Casimir bounds for Ni₃Cr₃ as a triangle with a dangling site on each vertex

Sites 1, 2, 3 are Ni²⁺ (s = 1); sites 4, 5, 6 are Cr³⁺ (s = 3/2). H = Σ J Sᵢ·Sⱼ over 6 bonds (model values, cm⁻¹):
J = 12 on 1–4, 2–5, 3–6
J = 10 on 1–2, 1–3, 2–3
Bound E₀, the lowest of its 1728 energies, by splitting H into solvable pieces.

Bounds are rounded outwards (lower ones down, upper ones up). Gaps, the slack and its shares come from the printed numbers.

If H is a sum of pieces, E₀ is at least the sum of their lowest eigenvalues. S(A) sums the spins on the sites A, so S(A)² = Σ s(s+1) + 2Σ Sᵢ·Sⱼ. Two such spins of sizes a and b, coupled to c (written a ⊗ b → c), have S(A)·S(B) = [c(c+1) − a(a+1) − b(b+1)]/2. Images are under the 6 symmetries generated by (2 3)(5 6) and (1 2)(4 5).

Minimizing each bond, E₀ ≥ −3×10×1×(1 + 1) − 3×12×1×(3/2 + 1) = −150. That would need S₁·S(2,3,4) = −2×2 − 2.5 = −6.5, below its minimum −4.5.

A star is a site with some of its neighbours. A linear program shares the couplings among stars:
  5 S₁·S(2,4) ≥ −5×1×(5/2 + 1) = −17.5; likewise S₁·S(3,4), S₂·S(1,5), S₂·S(3,5), S₃·S(1,6) and S₃·S(2,6)
  2 S₁·S₄ ≥ −2×1×(3/2 + 1) = −5; likewise S₂·S₅ and S₃·S₆
Pairs in several pieces get their full J: 2×5 = 10 on 1–2; 2×5 + 2 = 12 on 1–4 (and pairs equivalent by symmetry). So E₀ ≥ −6×17.5 − 3×5 = −120. Triangles such as S(1,2,3)² gain nothing.

S(A)², S(B)² and S(A)·S(B) commute, so mixed pieces are solvable too, bonded or not:
  4 S₁·S(2,3,4) + (4/7) S(2,3,4)² is least at 1 ⊗ 7/2 → 5/2: 4×(−9/2) + (4/7)×(63/4) = −9 [3 images]
  −(8/7) S₄·S(2,3) + (3/7) S(2,3)² is least at 3/2 ⊗ 2 → 7/2: −(8/7)×3 + (3/7)×6 = −6/7 [3 images]
  8 S₁·S₄ ≥ −8×1×(3/2 + 1) = −20; likewise S₂·S₅ and S₃·S₆
Pairs in several pieces get their full J: 2×4 + 8/7 + 6/7 = 10 on 1–2; 8 + 4 = 12 on 1–4; 8/7 − 8/7 = 0 on 1–5 (and pairs equivalent by symmetry). Subtract the squares' s(s+1) terms, 6×2 + (12/7)×(15/4) = 129/7. So E₀ ≥ −3×9 − 3×6/7 − 3×20 − 129/7 = −108.

Any state's mean energy bounds E₀ from above. A collinear state with 2, 3, 4 down frustrates 2–3 and gives −3×18 − 2×10 + 10 = −64. In a coupled state Sᵢ acts as gᵢS(A) (projection theorem), with g = 1 at first. Joining A to B adds the energy K times the product S(A)·S(B), where K = Σ J gᵢgⱼ over the bonds between them:
  Align S(1,5) to 5/2: g = 2/5 for s = 1 and 3/5 for s = 3/2.
  Align S(2,4) to 5/2: g = 2/5 for s = 1 and 3/5 for s = 3/2.
  S(1,5) with S(2,4), 5/2 ⊗ 5/2 → 0: product (0 − 8.75 − 8.75)/2 = −8.75, K = 10×(2/5)×(2/5) + 2×12×(2/5)×(3/5) = 7.36, energy −64.4.
  S₃ with S₆, 1 ⊗ 3/2 → 1/2: product (0.75 − 2 − 3.75)/2 = −2.5, K = 12, energy −30.
So E₀ ≤ −64.4 − 30 = −94.4, with S = 1/2 carried by S(3,6).

method | certified E₀ | relative gap to −100.63
6 bonds | ≥ −150.00 | 49%
+ 12 stars | ≥ −120.00 | 19%
+ 1 triangle | ≥ −120.00 | 19%
9 pieces as above | ≥ −108.00 | 7.3%
SDP, ⟨O†O⟩ ≥ 0 for O linear in the spins (4 moments, <0.1 s) | ≥ −128.60 | 28%
SDP, O quadratic (30 moments, <0.1 s) | ≥ −102.21 | 1.6%
collinear | ≤ −64.00 | 36%
coupled | ≤ −94.40 | 6.2%
diagonalization (blocks ≤ 66, <0.1 s) | −100.64 to −100.63 | 0

Uncertified ⟨Sᵢ·Sⱼ⟩, averaged over images, in one of the degenerate ground states (coupled state in brackets): −0.51 (−0.47) on 1–2, −2.37 (−2.23) on 1–4. The last split's slack, −100.63 + 108 = 7.37, divides among its pieces by how far their means in that state (from unrounded correlations) exceed their minima:
piece | mean | minimum | share with images
8 S₁·S₄ | −18.98 | −20 | 42%
4 S₁·S(2,3,4) + (4/7) S(2,3,4)² | −8.20 | −9 | 33%
−(8/7) S₄·S(2,3) + (3/7) S(2,3)² | −0.23 | −6/7 | 26%
Rounding makes the shares total 101%.

Diagonalization finds S = 1/2 for the ground state. It puts other total spins, led by 3/2, above −98.04, so at least 2.59 cm⁻¹ higher.